CH₃ torsion in 3-butyn-2-one: the A–E splitting

The CH₃ group of 3-butyn-2-one (SMILES C#CC(C)=O) turns about its C–C bond. In cm⁻¹, on 2π-periodic functions,

H = −5.4 d²/dφ² + V, V = 374(1 − cos 3φ)/2 − 9(1 − cos 6φ)/2.

V was fitted to MP2/def2-TZVP energies along a relaxed scan, and F = 5.4 comes from the reduced moment of inertia; the rounded numbers define H.

H mixes the waves exp(imφ) only within a class of m modulo 3. Let E_A and E_E be the lowest levels for m ≡ 0 and m ≡ 1, and bound δ = E_E − E_A. All claims are about this model, not about experiment.

Bounds, including derived ones, are rounded outwards (lower ones down, upper ones up). Widths, ratios and the difference of two Ritz values come from the printed numbers.

With c = cos 3φ, V = 178 − 187c + 9c² ≥ 0. The positive function exp(bc) has local energy Hψ/ψ = V + 48.6(bc − b²(1 − c²)). At b = 1.2 that is 108.016 − 128.68c + 78.984c², least at c = 0.815, so by Barta's inequality both levels are at least 55.60.

In plane waves the diagonal is 5.4m² + 182.5, and m is coupled to m ± 3 by −93.5 and to m ± 6 by 2.25. For E_E keep the 3 waves m = −2, 1, 4, whose diagonal entries are 204.1, 187.9, 268.9. The lowest eigenvector of this block is about (0.546, 0.757, 0.360), and gives E_E ≤ 76.0.

Since V ≥ 0 and E_E ≤ 76, on the omitted waves H − E_E is at least the diagonal matrix 5.4m² − 76, which is 59 at m = −5, 188.6 at m = 7, 269.6 at m = −8 and 464 at m = 10, and larger beyond. Eliminating them (a Schur complement) therefore takes at most Σₘ H_am H_mb/(5.4m² − 76) from the block, as a matrix in a and b. The corners lose 93.5²/59 + 2.25²/269.6 = 148.19 at m = −2 and 93.5²/188.6 + 2.25²/464 = 46.364 at m = 4; the off-diagonal entries beside them lose −3.57 and −1.12, and the diagonal loses 0.113 at m = 1. With 2.0 subtracted from its diagonal, the lowered block has the positive pivots 53.91, 35.75, 0.70. So E_E ≥ 2.0.

Keeping more waves of least |m| in each class gives:

waves | E_A | E_E | δ | width/final δ | time
1 | ≤ 182.5 | ≤ 188.0 | no bound | – | 1 ms
3 | [41.5, 73.3] | [2.0, 76.0] | [−72, 35] | 6600 | 9 ms
5 | [61.46, 62.23] | [61.1, 62.7] | [−1.2, 1.3] | 150 | 20 ms
7 | [61.7217, 61.7302] | [61.734, 61.757] | [0.003, 0.036] | 2.0 | 30 ms
9 | [61.723474, 61.723506] | [61.73970, 61.73983] | [0.01619, 0.01636] | 0.010 | 40 ms
11 | [61.72347897, 61.72347901] | [61.73972387, 61.73972406] | [0.01624486, 0.01624509] | 1.4×10⁻⁵ | 60 ms

With 1 wave the omitted floor, 48.6 at |m| = 3, is not above the rounded upper bound 182.5, so E_A has no Schur bound. Barta's bound misses E_A by 6.1, or 380 times δ, and the Schur bound overtakes it with 5 waves. The two levels' brackets separate with 7 waves. The difference of two Ritz values is no bound: with 5 waves it is 0.47. For 3-butyn-2-one the splitting is 487.00 to 487.02 MHz, 0.00301 of the free rotor's value 5.4 cm⁻¹.

Changing one thing at a time:

change | waves | E_A | δ | lower end/0.01624486
CD₃ (F = 2.79) | 15 | [44.891, 44.892] | [0.0001961, 0.0001962] | 0.0121
CT₃ (F = 1.93) | 17 | [37.513, 37.514] | [8.346×10⁻⁶, 8.347×10⁻⁶] | 0.000514
cos 6φ term dropped | 13 | [64.202, 64.203] | [0.0149426, 0.0149427] | 0.920
coefficient 374 lowered to 320 | 11 | [56.499, 56.500] | [0.03297, 0.03298] | 2.03
coefficient 374 raised to 430 | 13 | [66.735, 66.736] | [0.008135, 0.008136] | 0.501

Without the term in cos 6φ H is Mathieu's operator with q = 374/48.6 ≈ 7.69547. The deep-well formula 291.6·√(2/π)·q^(3/4)·exp(−4√q) gives 0.01631, which is 1.09 times the certified 0.0149426.

Gaps and ratios use the printed bounds unless stated. Intermediate decimals and uncertified values are each rounded from full precision. The final splitting is the row with 11 waves.